Sums of squares for the gap of a 4-state chain with a matrix-product ground state

On an infinite chain with the states |0⟩, |1⟩, |2⟩, |3⟩, Ω has amplitudes ⋯A(s₁)A(s₂)⋯, where
A(0) = [[2,0], [0,0]]
A(1) = [[1,1], [−1,1]]
A(2) = [[2,−1], [−1,1]]
A(3) = [[0,2], [−1,0]]
In H = Σhᵢ, each h projects 2 adjacent sites on the kernel of their density matrix in Ω. Bound the bulk gap Δ.

All bounds are rounded outwards (lower ones down, upper ones up). The percentage width comes from the printed bounds, as does the percentage after “at least”, which is rounded down.

The entries of A(s₁)A(s₂) give the 2-site states that occur in Ω:
(1,1): 4|00⟩ + 2|01⟩ + 4|02⟩ + 2|10⟩ + |12⟩ − |13⟩ + 4|20⟩ + 3|21⟩ + 5|22⟩ + |23⟩ − 2|31⟩ − 2|32⟩ − 2|33⟩
(1,2): 2|01⟩ − 2|02⟩ + 4|03⟩ + 2|11⟩ + 2|13⟩ + |21⟩ − 3|22⟩ + 4|23⟩ + 2|31⟩ + 2|32⟩
(2,1): −2|10⟩ − 2|11⟩ − 3|12⟩ − |13⟩ − 2|20⟩ − 2|21⟩ − 3|22⟩ − |23⟩ − 2|30⟩ − |31⟩ − 2|32⟩
(2,2): 2|12⟩ − 2|13⟩ + 2|22⟩ − 2|23⟩ − |31⟩ + |32⟩ − 2|33⟩
They span 4 of 16 dimensions. Products of length 1 span all 2×2 matrices and 2 sites have exactly 4 zero-energy states. So on any longer stretch those differ only by their end indices, and Ω is the infinite chain's only one. The range of h is the orthogonal complement, spanned by these vectors:
|00⟩ − |20⟩ + |30⟩
|01⟩ + |13⟩ − |23⟩
|02⟩ + |11⟩ − |20⟩
|00⟩ − |01⟩ − |10⟩ + |11⟩
|01⟩ − |03⟩ − |10⟩ + |11⟩
|11⟩ − |12⟩ − |13⟩ + |30⟩
|01⟩ − |02⟩ − |03⟩ + |10⟩ − |30⟩
|01⟩ − |02⟩ − |21⟩ + |22⟩ + |31⟩ − |32⟩
|01⟩ + |20⟩ − 2|21⟩ + |30⟩
|00⟩ − |01⟩ − |11⟩ + 2|31⟩ − |33⟩
|00⟩ − |02⟩ − |12⟩ + |13⟩ − |21⟩ + |22⟩ − |31⟩ + |32⟩
|01⟩ + |02⟩ − |10⟩ − |21⟩ + |22⟩ − |30⟩ + |31⟩ + |32⟩ + |33⟩

The transfer map E(X) = ΣA(s)XA(s)ᵀ is [[9,−1,−1,6], [−3,3,−2,0], [−3,−2,3,0], [3,−2,−2,2]] on X₁₁,X₁₂,X₂₁,X₂₂. From (x − 5)(x − 12)(x² + 5) = 0 its top eigenvalue is λ = 12, with left eigenvector L = [[5,−1], [−1,3]] and right R = [[22,−6], [−6,9]]. The next in modulus is 5, so the correlation length is 1.14.

One site has density matrix [[220,108,278,−38], [108,125,179,50], [278,179,438,−53], [−38,50,−53,111]]/894. A single mode Σₓe^(ikx)(Oₓ − ⟨O⟩)Ω is orthogonal to Ω, so Δ is at most its energy f/S, where f and S are the Fourier sums over all x of ⟨O₀†HOₓ⟩ and of the connected Cₓ = ⟨O₀†Oₓ⟩. Cₓ and S come from unrounded values. The 9 best distinct bounds from the |s⟩⟨t|, with k the best multiple of π/2 or π/3 for each O:
O | ⟨O⟩ | C₀, C₁, C₂ | f | k | S | Δ ≤
|0⟩⟨3| | −19/447 | 0.122, −0.00404, 0.00929 | 0.16300 − 0.019471 cos k | 0 | 0.14664 | 0.979
|1⟩⟨3| | 25/447 | 0.121, 0.0267, 0.00736 | 0.1738 + 0.01981 cos k | 0 | 0.1972 | 0.982
|2⟩⟨0| | 139/447 | 0.149, 0.00584, −0.00625 | 0.212 − 0.0269 cos k | π/3 | 0.169 | 1.18
|2⟩⟨1| | 179/894 | 0.0997, 0.00698, 0.00575 | 0.133 + 0.00545 cos k | 0 | 0.139 | 0.997
|2⟩⟨3| | −53/894 | 0.121, 0.0111, 0.0225 | 0.1339 − 0.01253 cos k | 0 | 0.2191 | 0.554
|3⟩⟨0| | −19/447 | 0.244, −0.00404, 0.00929 | 0.2406 − 0.03382 cos k | 0 | 0.2686 | 0.770
|3⟩⟨1| | 25/447 | 0.137, 0.0267, 0.00736 | 0.1593 + 0.02463 cos k | 0 | 0.2129 | 0.864
|3⟩⟨2| | −53/894 | 0.486, 0.0111, 0.0225 | 0.4735 − 0.05378 cos k | 0 | 0.5849 | 0.718
|3⟩⟨3| | 37/298 | 0.109, 0.0124, −0.00380 | 0.1370 + 0.007823 cos k | π/3 | 0.1256 | 1.13
Optimizing a plane wave of one tensor B that replaces the A's on 1, 2, 3, 4 sites (12, 48, 192, 768 parameters, 2 s) gives Δ ≤ 0.1383, 0.1371, 0.1371, 0.1371 at k = 0.

Lower bounds. Let εₘ be the least nonzero level of m consecutive terms with open ends. Terms more than 1 apart commute, so their products are ≥ 0, and ‖h‖ ≤ 1. Squaring the block and adding its translates, as Knabe did, then gives Δ ≥ (mεₘ − 1)/(m − 1), which no length below makes positive. More flexibly, a semidefinite program makes Σᵢⱼhᵢhⱼ/(m − |i − j|) − γΣhᵢ/m + Y⊗1 − 1⊗Y ≥ 0 on the block, where Y acts on the excited states of m − 1 terms, within each class of strings that they connect. Over all translates Y cancels and only distant products are missing, so H² ≥ γH and Δ ≥ γ.
m | largest matrix | εₘ ≥ | unknowns in Y | γ | seconds
2 | 64 | 0.3457 | 78 | 0.112 | 0.04
3 | 256 | 0.2460 | 1830 | 0.1351 | 3

What mattered at m = 3. Each version of that inequality is limited by a worst block state (uncertified), whose products at distance 0, 1, … add up to about the best γ, in units of its energy. With Y = 0 it has 25, 50, 25% of its energy on successive terms, whereas Y forces equal shares.
version | products by distance | γ
Y = 0 | 1.000, −1.132, 0.005 | none
no products beyond distance 1 | 1.000, −0.880 | 0.119
full | 1.000, −0.872, 0.007 | 0.1351

So 0.1351 ≤ Δ ≤ 0.1371, a width of 1.5% of the upper bound. The level ε₃ exceeds Δ by at least 79%. A ring of 7 sites has gap 0.137 (uncertified).